Sturmian bounds for He₂H₁₆¹⁹⁺ as an eclipsed octagonal dumbbell

Nucleus 1 (charge 2) is at (0,0,0.5); nucleus 2 (charge 2) is at (0,0,−0.5); nuclei 3–10 (charge 1) are at height z = 1, 1.3 from the z axis, at azimuths 0°, 45°, …, 315°; nuclei 11–18 (charge 1) are at height z = −1, 1.3 from the z axis, at azimuths 0°, 45°, …, 315°. They are held fixed. An electron in ℝ³, at distances r₁, …, r₁₈ from them, has H = −½Δ − 2/r₁ − 2/r₂ − 1/r₃ − … − 1/r₁₈ in atomic units. We enclose its ground energy E.

Bounds are rounded outwards (lower ones down, upper ones up), and the ratios Mv/v up for E's lower bound and down for its upper one. Gaps and percentages of −E come from the printed bounds.

The point group D₈h makes the sites within {1,2} and {3–18} equivalent. The table gives the distances Rᵢⱼ, the potential of the other charges Zⱼ, and ⟨H⟩ (rounded up) in each nucleus's own 1s orbital. Distances, overlaps and matrices are shown rounded, but used unrounded.
site | to 1,2 | to 3–18 | Σ Zⱼ/Rᵢⱼ | 1s energy
1 | 1 | 1.39 (×8), 1.98 (×8) | 11.8 | −13.5
3 | 1.39, 1.98 | 0.995 (×2), 1.84 (×2), 2, 2.23 (×2), 2.40 (×2), 2.6, 2.72 (×2), 3.13 (×2), 3.28 | 9.83 | −9.32
Site 1 gives E ≤ −13.5, and merging all 20 units of charge gives E ≥ −200.

In the inner product of −½Δ + k²/2, k/rᵢ = Σₙ Pᵢₙ/n, where Pᵢₙ projects on the n² Sturmians of shell n about site i (hydrogen orbitals, all with exponent k). So H ≥ −k²/2 exactly when K = Σ ZᵢPᵢₙ/n is at most k (Birman–Schwinger). Past shell N, replacing 1/n by 1/(N+1) raises K and gives a lower bound on E, while replacing it by 0 gives an upper bound. As Σₙ Pᵢₙ = 1, either leaves a finite matrix.

For N = 1, K ≤ 10 + ½Σ ZᵢPᵢ₁, and that sum's nonzero eigenvalues are those of Mᵢⱼ = S(Rᵢⱼ)Zⱼ, with the overlap S(R) = (1+kR)e^(−kR). For a positive v, the top one lies between the least and greatest (Mv)ᵢ/vᵢ (Collatz–Wielandt). At k = 11.2, S(0.995) = 0.00018 and the rest are under 0.0005. With v = 1 the greatest ratio is 2.001. So K ≤ 10 + 2.001/2 ≤ 11.2, and E ≥ −62.72.
For the upper bound, K ≥ Σ ZᵢPᵢ₁. At k = 2.7, S(0.995) = 0.251, S(1) = 0.249, S(1.39) = 0.111, S(1.84) = 0.042, S(1.98) = 0.030, S(2) = 0.029, S(2.23) = 0.017, S(2.40) = 0.011, S(2.6) = 0.0072, S(2.72) = 0.0054, S(3.13) = 0.0020 and S(3.28) = 0.0014. Here are M, with its columns summed over equivalent sites, and a v:
M | 1,2 | 3–18 | v | Mv/v
1 | 2.497 | 1.125 | 4 | 2.778
3 | 0.281 | 1.695 | 1 | 2.820
So K reaches 2.778 ≥ 2.7, and E ≤ −3.645.

More shells, with k tuned, give these bounds in interval arithmetic. Only functions invariant under D₈h are needed, as the ground state is positive.
N | functions | tail 20/(N+1) | lower | upper | gap/(−E) | time
1 | 2 | 10 | −60.6 | −3.7 | 402% | 20 ms
2 | 7 | 20/3 | −32.1 | −5.7 | 186% | 20 ms
3 | 16 | 5 | −21.4 | −7.9 | 95% | 20 ms
4 | 30 | 4 | −16.7 | −9.9 | 48% | 20 ms
6 | 77 | 20/7 | −14.5 | −13.1 | 9.9% | 30 ms
8 | 156 | 20/9 | −14.26 | −14.03 | 1.6% | 50 ms
12 | 452 | 20/13 | −14.198 | −14.142 | 0.40% | 0.3 s
16 | 988 | 20/17 | −14.186 | −14.163 | 0.16% | 1.6 s
20 | 1838 | 20/21 | −14.182 | −14.170 | 0.085% | 5.4 s
From N = 12 to 20 the gap falls like N^−3.0. The upper bound passes site 1's −13.5 by N = 8. An uncertified Ritz calculation in 594 Gaussians gives −14.177.

A cut only misprices the weight beyond it. Here, uncertified, are the N = 20 trial state's weights ⟨Pᵢₙ⟩ in percent, the Gaussians' ⟨1/rᵢ⟩ = −∂E/∂Zᵢ, and the same derivative of the N = 2 lower bound.
site | n=1 | 2 | 3 | 4 | 5 | 6 | 7 | n>7 | ⟨1/rᵢ⟩ | at N=2
1 | 27.5 | 30.0 | 23.0 | 13.9 | 4.3 | 0.4 | 0.3 | 0.6 | 1.71 | 5.32
3 | 0.1 | 1.1 | 5.5 | 16.6 | 28.6 | 26.8 | 13.1 | 8.2 | 0.611 | 2.66
So ⟨−½Δ⟩ ≈ −14.18 + 4×1.71 + 16×0.611 ≈ 2.4. Cutting only some sites from 12 shells to 2 drops the lower bound from −14.20 to −29.17 for {3–18} (106% of −E) and −14.50 for {1,2} (2.1%).

Changing the charge of {3–18}, at N = 12:
charge | E
0.25 | [−6.860, −6.833]
0.5 | [−9.306, −9.267]
0.75 | [−11.751, −11.703]
1 | [−14.198, −14.142]
1.25 | [−16.645, −16.581]
1.5 | [−19.093, −19.022]
E is concave in it, with slope −16⟨1/r₃⟩. So the chords from 1 to 0.25 and 1.5 prove 0.60 ≤ ⟨1/r₃⟩ ≤ 0.619.